Temple's inequality for a lattice exciton on a star with three arms

The bonds ⟨ij⟩ are 1–2, 1–3, 1–4. An electron hops with amplitude −t and a hole with −t′. They have energy U on the same site and V on bonded sites. Enclose the lowest eigenvalue E₀ for
  (a) t = 3; t′ = 1; U = −8; V = −2
  (b) t = 3; t′ = 2; U = −12; V = −2
  (c) t = 3; t′ = 4; U = −4; V = −2

Bounds on energies and overlaps are rounded outwards (lower ones down, upper ones up). Percentages come from the rounded numbers as printed.

(a) Let ψ depend on the particles' sites, in the order named. No off-diagonal element is positive, so by Perron–Frobenius some ground state is nonnegative and has every symmetry. Up to the site permutations (2 3 4) and (2 3), the amplitudes (with their weights) are ψ₁ on [1,1] (1), ψ₂ on [1,2] (3), ψ₃ on [2,1] (3), ψ₄ on [2,2] (3), ψ₅ on [2,3] (6). The weight w counts the configurations that share an amplitude. H is symmetric for the squared norm Σ wψ², and ⟨H⟩ = Σ wψ(Hψ)/Σ wψ². On the amplitudes, H acts as
  (Hψ)₁ = −8ψ₁ − 3ψ₂ − 9ψ₃
  (Hψ)₂ = −ψ₁ − 2ψ₂ − 3ψ₄ − 6ψ₅
  (Hψ)₃ = −3ψ₁ − 2ψ₃ − ψ₄ − 2ψ₅
  (Hψ)₄ = −3ψ₂ − ψ₃ − 8ψ₄
  (Hψ)₅ = −3ψ₂ − ψ₃

Delete row and column 1. What is left maps (3, 1, 5, 1) to (−27, −9, −50, −10), so none of its levels is below the smallest entry-by-entry ratio of the second vector to the first (Barta). By interlacing, the second level of these equations is at least β = −10. Then ⟨(H − E₀)(H − β)⟩ ≥ 0 gives E₀ ≥ ⟨H⟩ − σ²/(β − ⟨H⟩), for a state of variance σ² with ⟨H⟩ < β (Temple), while E₀ ≤ ⟨H⟩.

ψ = (4, 1, 1, 1, 0) has Hψ = (−44, −9, −15, −12, −4), and
  ⟨ψ|ψ⟩ = 16 + 3 + 3 + 3 = 25
  ⟨ψ|Hψ⟩ = −176 − 27 − 45 − 36 = −284
  ⟨Hψ|Hψ⟩ = 1936 + 243 + 675 + 432 + 96 = 3382
So ⟨H⟩ = −284/25 = −11.36 and σ² = 3382/25 − (284/25)² = 6.2304. In terms of the three sums, Temple's bound is (β⟨ψ|Hψ⟩ − ⟨Hψ|Hψ⟩)/(β⟨ψ|ψ⟩ − ⟨ψ|Hψ⟩), so E₀ ≥ [−10·(−284) − 3382]/[−10·25 + 284] = −271/17 ≥ −15.9412.

ψ = (12, 3, 4, 3, 1) has Hψ = (−141, −33, −49, −37, −13), and
  ⟨ψ|ψ⟩ = 144 + 27 + 48 + 27 + 6 = 252
  ⟨ψ|Hψ⟩ = −1692 − 297 − 588 − 333 − 78 = −2988
  ⟨Hψ|Hψ⟩ = 19881 + 3267 + 7203 + 4107 + 1014 = 35472
So ⟨H⟩ = −2988/252 = −83/7 ≤ −11.8571 and σ² = 35472/252 − (2988/252)² ≈ 0.1701. Then E₀ ≥ [−10·(−2988) − 35472]/[−10·252 + 2988] = −466/39 ≥ −11.9488. This state's squared overlap with the ground state is at least (β − ⟨H⟩)/(β − E₀) (Eckart), and so by the lower bound at least 0.952.

Hence −11.9488 ≤ E₀ ≤ −11.8571, a gap of 2.4% of the trial energy's depth below the best unsymmetrized configuration (at −8). Numerically (uncertified) E₀ ≈ −11.8719, so the lower bound has 84% of the slack.

(b) Now
  (Hψ)₁ = −12ψ₁ − 6ψ₂ − 9ψ₃
  (Hψ)₂ = −2ψ₁ − 2ψ₂ − 3ψ₄ − 6ψ₅
  (Hψ)₃ = −3ψ₁ − 2ψ₃ − 2ψ₄ − 4ψ₅
  (Hψ)₄ = −3ψ₂ − 2ψ₃ − 12ψ₄
  (Hψ)₅ = −3ψ₂ − 2ψ₃

Delete row and column 1. What is left maps (2, 1, 4, 1) to (−22, −14, −56, −8), so β = −14.

ψ = (4, 1, 1, 1, 0) has Hψ = (−63, −13, −16, −17, −5), and
  ⟨ψ|ψ⟩ = 16 + 3 + 3 + 3 = 25
  ⟨ψ|Hψ⟩ = −252 − 39 − 48 − 51 = −390
  ⟨Hψ|Hψ⟩ = 3969 + 507 + 768 + 867 + 150 = 6261
So ⟨H⟩ = −390/25 = −78/5 = −15.6 and σ² = 6261/25 − (390/25)² = 7.08. Then E₀ ≥ [−14·(−390) − 6261]/[−14·25 + 390] = −20.025.

ψ = (11, 3, 3, 4, 1) has Hψ = (−177, −46, −51, −63, −15), and
  ⟨ψ|ψ⟩ = 121 + 27 + 27 + 48 + 6 = 229
  ⟨ψ|Hψ⟩ = −1947 − 414 − 459 − 756 − 90 = −3666
  ⟨Hψ|Hψ⟩ = 31329 + 6348 + 7803 + 11907 + 1350 = 58737
So ⟨H⟩ = −3666/229 ≤ −16.0087 and σ² = 58737/229 − (3666/229)² ≈ 0.2139. Then E₀ ≥ [−14·(−3666) − 58737]/[−14·229 + 3666] = −7413/460 ≥ −16.1153. This state's squared overlap with the ground state is at least 0.949.

Hence −16.1153 ≤ E₀ ≤ −16.0087, a gap of 2.7% of the trial energy's depth below the best unsymmetrized configuration (at −12). Numerically E₀ ≈ −16.0301, so the lower bound has 80% of the slack.

(c) Now
  (Hψ)₁ = −4ψ₁ − 12ψ₂ − 9ψ₃
  (Hψ)₂ = −4ψ₁ − 2ψ₂ − 3ψ₄ − 6ψ₅
  (Hψ)₃ = −3ψ₁ − 2ψ₃ − 4ψ₄ − 8ψ₅
  (Hψ)₄ = −3ψ₂ − 4ψ₃ − 4ψ₄
  (Hψ)₅ = −3ψ₂ − 4ψ₃

Delete row and column 1. What is left maps (4, 5, 5, 3) to (−41, −54, −52, −32), so β = −54/5.

ψ = (4, 2, 2, 1, 1) has Hψ = (−58, −29, −28, −18, −14), and
  ⟨ψ|ψ⟩ = 16 + 12 + 12 + 3 + 6 = 49
  ⟨ψ|Hψ⟩ = −232 − 174 − 168 − 54 − 84 = −712
  ⟨Hψ|Hψ⟩ = 3364 + 2523 + 2352 + 972 + 1176 = 10387
So ⟨H⟩ = −712/49 ≤ −14.5306 and σ² = 10387/49 − (712/49)² ≈ 0.8409. Then E₀ ≥ [−(54/5)·(−712) − 10387]/[−(54/5)·49 + 712] ≥ −14.7561.

ψ = (12, 6, 6, 4, 3) has Hψ = (−174, −90, −88, −58, −42), and
  ⟨ψ|ψ⟩ = 144 + 108 + 108 + 48 + 54 = 462
  ⟨ψ|Hψ⟩ = −2088 − 1620 − 1584 − 696 − 756 = −6744
  ⟨Hψ|Hψ⟩ = 30276 + 24300 + 23232 + 10092 + 10584 = 98484
So ⟨H⟩ = −6744/462 = −1124/77 ≤ −14.5974 and σ² = 98484/462 − (6744/462)² ≈ 0.0847. Then E₀ ≥ [−(54/5)·(−6744) − 98484]/[−(54/5)·462 + 6744] ≥ −14.6197. This state's squared overlap with the ground state is at least 0.994.

Hence −14.6197 ≤ E₀ ≤ −14.5974, a gap of 0.21% of the trial energy's depth below the best unsymmetrized configuration (at −4). Numerically E₀ ≈ −14.6019, so the lower bound has 80% of the slack.